Local energies for a lattice exciton on a pentagonal bipyramid

The bonds ⟨ij⟩ are 1–2, 1–5, 1–6, 1–7, 2–3, 2–6, 2–7, 3–4, 3–6, 3–7, 4–5, 4–6, 4–7, 5–6, 5–7. An electron hops with amplitude −t and a hole with −t′. They have energy U on the same site and V on bonded sites. Enclose the lowest eigenvalue E₀ for
  (a) t = 2; t′ = 3; U = −4; V = −2
  (b) t = 1 on 1–2, 1–5, 2–3, 3–4, 4–5 and 2 elsewhere; t′ = 4; U = −6; V = −1

Bounds are rounded outwards (lower ones down, upper ones up). Percentages come from the rounded numbers as printed.

(a) Let ψ depend on the particles' sites, in the order named. No off-diagonal element is positive, so by Perron–Frobenius some ground state is nonnegative and has every symmetry. Up to the site permutations (1 2 3 4 5), (6 7) and (1 2)(3 5), the amplitudes (with their weights) are ψ₁ on [1,1] (5), ψ₂ on [1,2] (10), ψ₃ on [1,3] (10), ψ₄ on [1,6] (10), ψ₅ on [6,1] (10), ψ₆ on [6,6] (2), ψ₇ on [6,7] (2). The weight w counts the configurations that share an amplitude. H is symmetric for the squared norm Σ wψ², and ⟨H⟩ = Σ wψ(Hψ)/Σ wψ². On the amplitudes, H acts as
  (Hψ)₁ = −4ψ₁ − 10ψ₂ − 6ψ₄ − 4ψ₅
  (Hψ)₂ = −5ψ₁ − 2ψ₂ − 5ψ₃ − 6ψ₄ − 4ψ₅
  (Hψ)₃ = −5ψ₂ − 5ψ₃ − 6ψ₄ − 4ψ₅
  (Hψ)₄ = −3ψ₁ − 6ψ₂ − 6ψ₃ − 6ψ₄ − 2ψ₆ − 2ψ₇
  (Hψ)₅ = −2ψ₁ − 4ψ₂ − 4ψ₃ − 8ψ₅ − 3ψ₆ − 3ψ₇
  (Hψ)₆ = −10ψ₄ − 15ψ₅ − 4ψ₆
  (Hψ)₇ = −10ψ₄ − 15ψ₅
The row sums are −24, −22, −20, −25, −24, −29, −25, so E₀ ≥ −29 (Gershgorin).

For any positive ψ, the lowest level is a weighted average of the entry-by-entry ratios Hψ/ψ, as the overlap of ψ with that nonnegative ground state shows. So the least ratio is a lower bound (Barta), while ⟨H⟩ is an upper bound. ψ = (5, 5, 4, 5, 5, 6, 6) gives Hψ = (−120, −105, −95, −123, −122, −149, −125), with ratios of about −24, −21, −23.75, −24.6, −24.4, −24.83, −20.83. The least gives E₀ ≥ −149/6 ≥ −24.8334, and ⟨H⟩ = (−3000 − 5250 − 3800 − 6150 − 6100 − 1788 − 1500)/(125 + 250 + 160 + 250 + 250 + 72 + 72) = −9196/393 ≤ −23.3994.

ψ = (15, 13, 12, 15, 15, 19, 16) gives Hψ = (−340, −311, −275, −355, −355, −451, −375), with ratios of about −22.67, −23.92, −22.92, −23.67, −23.67, −23.74, −23.44. The least gives E₀ ≥ −311/13 ≥ −23.9231, and ⟨H⟩ = (−25500 − 40430 − 33000 − 53250 − 53250 − 17138 − 12000)/(1125 + 1690 + 1440 + 2250 + 2250 + 722 + 512) ≤ −23.4826.

ψ = (64, 58, 52, 67, 67, 86, 72) gives Hψ = (−1506, −1366, −1220, −1570, −1578, −2019, −1675), with ratios of about −23.53, −23.55, −23.46, −23.43, −23.55, −23.48, −23.26. The least gives E₀ ≥ −1578/67 ≥ −23.5523, and ⟨H⟩ = (−481920 − 792280 − 634400 − 1051900 − 1057260 − 347268 − 241200)/(20480 + 33640 + 27040 + 44890 + 44890 + 14792 + 10368) ≤ −23.4891.

Hence −23.5523 ≤ E₀ ≤ −23.4891, a gap of 0.32% of the trial energy's depth below the best unsymmetrized configuration (at −4). Numerically (uncertified) E₀ ≈ −23.4894, so the lower bound has over 99% of the slack.

(b) Now
  (Hψ)₁ = −6ψ₁ − 10ψ₂ − 8ψ₄ − 4ψ₅
  (Hψ)₂ = −5ψ₁ − ψ₂ − 5ψ₃ − 8ψ₄ − 4ψ₅
  (Hψ)₃ = −5ψ₂ − 5ψ₃ − 8ψ₄ − 4ψ₅
  (Hψ)₄ = −4ψ₁ − 8ψ₂ − 8ψ₃ − 3ψ₄ − 2ψ₆ − 2ψ₇
  (Hψ)₅ = −2ψ₁ − 4ψ₂ − 4ψ₃ − 9ψ₅ − 4ψ₆ − 4ψ₇
  (Hψ)₆ = −10ψ₄ − 20ψ₅ − 6ψ₆
  (Hψ)₇ = −10ψ₄ − 20ψ₅
The row sums are −28, −23, −22, −27, −27, −36, −30, so E₀ ≥ −36.

ψ = (4, 3, 3, 4, 4, 6, 5) gives Hψ = (−102, −86, −78, −98, −112, −156, −120), with ratios of about −25.5, −28.67, −26, −24.5, −28, −26, −24. The least gives E₀ ≥ −86/3 ≥ −28.6667, and ⟨H⟩ = (−2040 − 2580 − 2340 − 3920 − 4480 − 1872 − 1200)/(80 + 90 + 90 + 160 + 160 + 72 + 50) = −1024/39 ≤ −26.2564.

ψ = (10, 8, 7, 9, 10, 14, 11) gives Hψ = (−252, −205, −187, −237, −270, −374, −290), with ratios of about −25.2, −25.625, −26.71, −26.33, −27, −26.71, −26.36. The least gives E₀ ≥ −27, and ⟨H⟩ = (−12600 − 16400 − 13090 − 21330 − 27000 − 10472 − 6380)/(500 + 640 + 490 + 810 + 1000 + 392 + 242) ≤ −26.3308.

ψ = (46, 38, 35, 44, 52, 73, 56) gives Hψ = (−1216, −1003, −925, −1158, −1368, −1918, −1480), with ratios of about −26.43, −26.39, −26.43, −26.32, −26.31, −26.27, −26.43. The least gives E₀ ≥ −608/23 ≥ −26.4348, and ⟨H⟩ = (−279680 − 381140 − 323750 − 509520 − 711360 − 280028 − 165760)/(10580 + 14440 + 12250 + 19360 + 27040 + 10658 + 6272) ≤ −26.3542.

Hence −26.4348 ≤ E₀ ≤ −26.3542, a gap of 0.40% of the trial energy's depth below the best unsymmetrized configuration (at −6). Numerically E₀ ≈ −26.3544, so the lower bound has over 99% of the slack.